Is the CCSD density matrix that of any state? HPSH⁺ with P–S at 2.9 Å, (6e, 6o)

The model geometry is planar Cs, with these bond lengths in Å: P–S 1.99; P–H1 1.43; S–H2 1.36. Angles: H1–P–S 92°, H2–S–P 97°. Dihedral: H1–P–S–H2 180°. From there P–S is set to 2.9 Å, the pieces moving rigidly. H is the Coulomb Hamiltonian of 6 electrons in the 6 natural orbitals of a ¹A′ CASSCF/cc-pVDZ solution, with 13 inner orbitals (11 a′, 2 a″) kept full. This finite model is defined by its integrals in double precision, and its lower bounds say nothing about the continuum.

Orbitals (Cs labels; main atomic weights):
1 (a′): σ(S–H2); S 3p 56%, H2 1s 39%
2 (a′): σ(P–S); S 3p 70%, P 3p 28%
3 (a″): π(P–S); S 3p 60%, P 3p 40%
4 (a″): π*(P–S); P 3p 60%, S 3p 40%
5 (a′): σ*(P–S); P 3p 69%, S 3p 26%
6 (a′): σ*(S–H2); H2 1s 55%, S 3p 34%

The determinant Φ with occupations |222000⟩ lies at −738.9629 hartree. E is H's lowest singlet eigenvalue, in millihartree (mEh) from there, and −E will be called the correlation energy. Which positivity conditions do the CCSD moments break, and does that take the CCSD energy below E?

Energy bounds are rounded outwards (lower ones down, upper ones up), and the Hartree–Fock, MP2, CCSD and CCSD(T) energies towards E. The bounds' gaps, and the percentages that follow, come from the printed numbers.

⟨H⟩ is linear in the one- and two-electron density matrices (the moments), so its minimum under conditions that every state obeys is a lower bound, here certified in interval arithmetic. The minimizing moments are called the optimum. With annihilators a, occupations n = a†a and their total N, ⟨B†B⟩ ≥ 0 for any linear combination B of monomials aa (D), a†a† (Q) or a†a (G). For aaa (T1) or a†aa (T2), the three-electron terms cancel in ⟨B†B + BB†⟩ ≥ 0. The moments are spin-invariant, and obey the sum rules ⟨X(N − 6)⟩ = ⟨XS_z⟩ = 0 for X = 1 or a†a.

Full CI (95 ¹A′ functions) gives a state Ψ with the leading weights |222000⟩ 0.687, |220200⟩ 0.216, |211110⟩ 0.039, |202020⟩ 0.024, |200220⟩ 0.012, |022002⟩ 0.0078. Ψ proves E ≤ −150.85 and is numerically exact, so a lower bound's gap to that is its own slack. MP2, CCSD (iterated from the CISD amplitudes) and CCSD(T) are floating-point values for the same H, on the restricted Hartree–Fock solution that Φ relaxes to. Its HOMO–LUMO gap is 0.31 hartree. In mEh from Φ, it lies at −38.58, MP2 at −70.96, CCSD at −137.53 and CCSD(T) at −210.42. Counted from Hartree–Fock, as is usual, the correlation energy would be only 112.27 mEh, and the shares of −E below would be 1.3 times as large.

The CCSD moments are symmetrized matrix elements between its left (Λ) and right states. They obey the sum rules and give its energy, but since the two states differ, squares need not be positive. Like the optima, they are uncertified. In this selection, n with no arrow counts both spins, and S is an orbital's spin.
rounded mean of | Ψ | CCSD | DQG+T1+T2 | DQG
n₁ | 1.973 | 1.974 | 1.973 | 1.970
n₂ | 1.880 | 1.857 | 1.841 | 1.832
n₃ | 1.487 | 1.910 | 1.515 | 1.521
n₄ | 0.513 | 0.091 | 0.485 | 0.481
n₅ | 0.121 | 0.143 | 0.159 | 0.165
n₆ | 0.027 | 0.026 | 0.027 | 0.030
a†₄↑a†₄↓a₃↓a₃↑ | −0.406 | −0.216 | −0.378 | −0.396
a†₅↑a†₅↓a₂↓a₂↑ | −0.182 | −0.183 | −0.190 | −0.217
a†₆↑a†₆↓a₁↓a₁↑ | −0.105 | −0.105 | −0.105 | −0.112
S₄·S₅ | −0.028 | −0.053 | −0.031 | −0.032
S₂·S₅ | −0.010 | −0.020 | −0.012 | −0.029

An eigenvalue is the least value of a condition's mean square over B with coefficients of norm 1. For the CCSD moments:
condition | eigenvalue | its operator B
D | −0.038 | 0.76 a₄↓a₄↑ + 0.42 a₄↓a₃↑ − 0.42 a₄↑a₃↓ − 0.14 a₅↓a₂↑ + 0.14 a₅↑a₂↓ + …
Q | −0.038 | 0.76 a†₃↑a†₃↓ − 0.43 a†₃↑a†₄↓ + 0.43 a†₃↓a†₄↑ + 0.14 a†₂↑a†₅↓ − 0.14 a†₂↓a†₅↑ + …
G | −0.087 | 0.58 a†₃↑a₄↑ + 0.58 a†₃↓a₄↓ + 0.34 a†₂↑a₅↑ + 0.34 a†₂↓a₅↓ + 0.16 n₄↑ + …
T1 | −0.065 | 0.67 a₅↑a₄↑a₃↓ − 0.50 a₅↑a₄↓a₃↑ − 0.42 a₄↓a₄↑a₂↑ + 0.30 a₅↑a₃↓a₃↑ − 0.17 a₅↓a₄↑a₃↑ + …
T2 | −0.13 | 0.44 a†₃↓a₄↓a₃↑ + 0.40 a†₂↓a₅↓a₃↑ + 0.36 n₄↑a₃↑ + 0.30 a†₂↑a₅↑a₃↑ + 0.28 n₄↓a₃↑ + …

CCSD violates D, for example on orbitals 2 [σ(P–S)], 3 [π(P–S)], 4 [π*(P–S)] and 5 [σ*(P–S)]. Take B₁ = a₅↑a₃↑ and B₂ = a₄↑a₂↑.
rounded mean of | Ψ | CCSD
B₁†B₁ = n₃↑n₅↑ | 0.037 | 0.059
B₂†B₂ = n₂↑n₄↑ | 0.233 | 0.033
B₁†B₂ = a†₃↑a†₅↑a₄↑a₂↑ | 0.067 | 0.073
In the last column the cross term's size exceeds the Cauchy–Schwarz limit √(0.059×0.033) = 0.044. For B = B₁ − B₂, ⟨B†B⟩ = 0.059 + 0.033 − 2×0.073 = −0.054, against 0.136 in Ψ.

CCSD violates Q, for example on orbitals 2 [σ(P–S)], 3 [π(P–S)], 4 [π*(P–S)] and 5 [σ*(P–S)]. Take B₁ = a†₂↑a†₄↑ and B₂ = a†₃↑a†₅↑.
rounded mean of | Ψ | CCSD
B₁†B₁ = (1−n₂↑)(1−n₄↑) = 1 − n₂↑ − n₄↑ + n₂↑n₄↑ | 0.037 | 0.059
B₂†B₂ = (1−n₃↑)(1−n₅↑) = 1 − n₃↑ − n₅↑ + n₃↑n₅↑ | 0.233 | 0.033
B₁†B₂ = a₄↑a₂↑a†₃↑a†₅↑ = a†₃↑a†₅↑a₄↑a₂↑ | 0.067 | 0.073
In the last column the cross term's size exceeds the Cauchy–Schwarz limit √(0.059×0.033) = 0.044. For B = B₁ − B₂, ⟨B†B⟩ = 0.059 + 0.033 − 2×0.073 = −0.054, against 0.136 in Ψ.

CCSD violates G, for example on orbitals 2 [σ(P–S)], 3 [π(P–S)], 4 [π*(P–S)] and 5 [σ*(P–S)]. Take B₁ = a†₂↑a₅↑ and B₂ = a†₃↑a₄↑.
rounded mean of | Ψ | CCSD
B₁†B₁ = (1−n₂↑)n₅↑ = n₅↑ − n₂↑n₅↑ | 0.052 | 0.058
B₂†B₂ = (1−n₃↑)n₄↑ = n₄↑ − n₃↑n₄↑ | 0.248 | 0.032
B₁†B₂ = a†₅↑a₂↑a†₃↑a₄↑ = −a†₃↑a†₅↑a₄↑a₂↑ | −0.067 | −0.073
In the last column the cross term's size exceeds the Cauchy–Schwarz limit √(0.058×0.032) = 0.043. For B = B₁ + B₂, ⟨B†B⟩ = 0.058 + 0.032 − 2×0.073 = −0.056, against 0.166 in Ψ.

CCSD violates T1, for example on orbitals 2 [σ(P–S)], 3 [π(P–S)], 4 [π*(P–S)] and 5 [σ*(P–S)]. Take B₁ = a₅↑a₃↓a₃↑ and B₂ = a₄↑a₃↓a₂↑ (braces are anticommutators).
rounded mean of | Ψ | CCSD
{B₁†, B₁} = n₃↑n₃↓n₅↑ + (1−n₃↑)(1−n₃↓)(1−n₅↑) = 1 − n₃↑ − n₃↓ − n₅↑ + n₃↑n₃↓ + n₃↑n₅↑ + n₃↓n₅↑ | 0.246 | 0.061
{B₂†, B₂} = n₂↑n₃↓n₄↑ + (1−n₂↑)(1−n₃↓)(1−n₄↑) | 0.024 | 0.031
{B₁†, B₂} = [n₃↓ + (1−n₃↓)]a†₃↑a†₅↑a₄↑a₂↑ = a†₃↑a†₅↑a₄↑a₂↑ | 0.067 | 0.073
In the last column the cross term's size exceeds the Cauchy–Schwarz limit √(0.061×0.031) = 0.043. For B = B₁ − B₂, ⟨B†B + BB†⟩ = 0.061 + 0.031 − 2×0.073 = −0.054, against 0.136 in Ψ.

CCSD violates T2, for example on orbitals 2 [σ(P–S)], 3 [π(P–S)], 4 [π*(P–S)] and 5 [σ*(P–S)]. Take B₁ = a†₅↓a₄↑a₂↓ and B₂ = a†₄↓a₄↑a₃↓.
rounded mean of | Ψ | CCSD
{B₁†, B₁} = n₂↓n₄↑(1−n₅↓) + (1−n₂↓)(1−n₄↑)n₅↓ = n₅↓ + n₂↓n₄↑ − n₂↓n₅↓ − n₄↑n₅↓ | 0.248 | 0.041
{B₂†, B₂} = n₃↓n₄↑(1−n₄↓) + (1−n₃↓)(1−n₄↑)n₄↓ | 0.025 | 0.010
{B₁†, B₂} = −[n₄↑ + (1−n₄↑)]a†₂↓a†₄↓a₅↓a₃↓ = −a†₂↓a†₄↓a₅↓a₃↓ | −0.067 | −0.073
In the last column the cross term's size exceeds the Cauchy–Schwarz limit √(0.041×0.010) = 0.020. For B = B₁ + B₂, ⟨B†B + BB†⟩ = 0.041 + 0.010 − 2×0.073 = −0.095, against 0.139 in Ψ.

The lower bounds L are:
conditions | L | gap over −E | seconds
DQ | −533.65 | 254% | 0.05
DQG | −162.90 | 8.0% | 0.08
DQG+T1 | −157.93 | 4.7% | 0.2
DQG+T1+T2 | −152.92 | 1.4% | 0.6
Each comes with an identity ⟨H⟩ − L = a sum of squares, which holds for any moments that obey the sum rules. Split by condition, the certificates found give, in mEh:
certificate | moments | D | Q | G | T1 | T2 | rounding | ⟨H⟩ − L
DQ | Ψ | 205.10 | 177.70 | – | – | – | 0.00 | 382.80
DQ | CCSD | 228.31 | 167.81 | – | – | – | 0.00 | 396.12
DQG | Ψ | 1.05 | 0.89 | 10.10 | – | – | 0.01 | 12.05
DQG | CCSD | 1.48 | 2.34 | 21.55 | – | – | 0.00 | 25.37
DQG+T1 | Ψ | 0.17 | 0.84 | 5.41 | 0.65 | – | 0.01 | 7.08
DQG+T1 | CCSD | 1.60 | 4.39 | 14.76 | −0.35 | – | 0.00 | 20.40
DQG+T1+T2 | Ψ | 0.07 | 0.05 | 0.47 | 0.01 | 1.44 | 0.03 | 2.07
DQG+T1+T2 | CCSD | 2.42 | 1.70 | 1.68 | 0.47 | 9.12 | 0.00 | 15.39

CCSD is at least 13.32 mEh above E (about 8.8% of −E), although no state has its moments. DQG already shows that CCSD(T) is below E, and DQG+T1+T2 puts it at least 57.50 mEh below (about 38% of −E). MP2 is at least 79.89 mEh above E (about 53% of −E).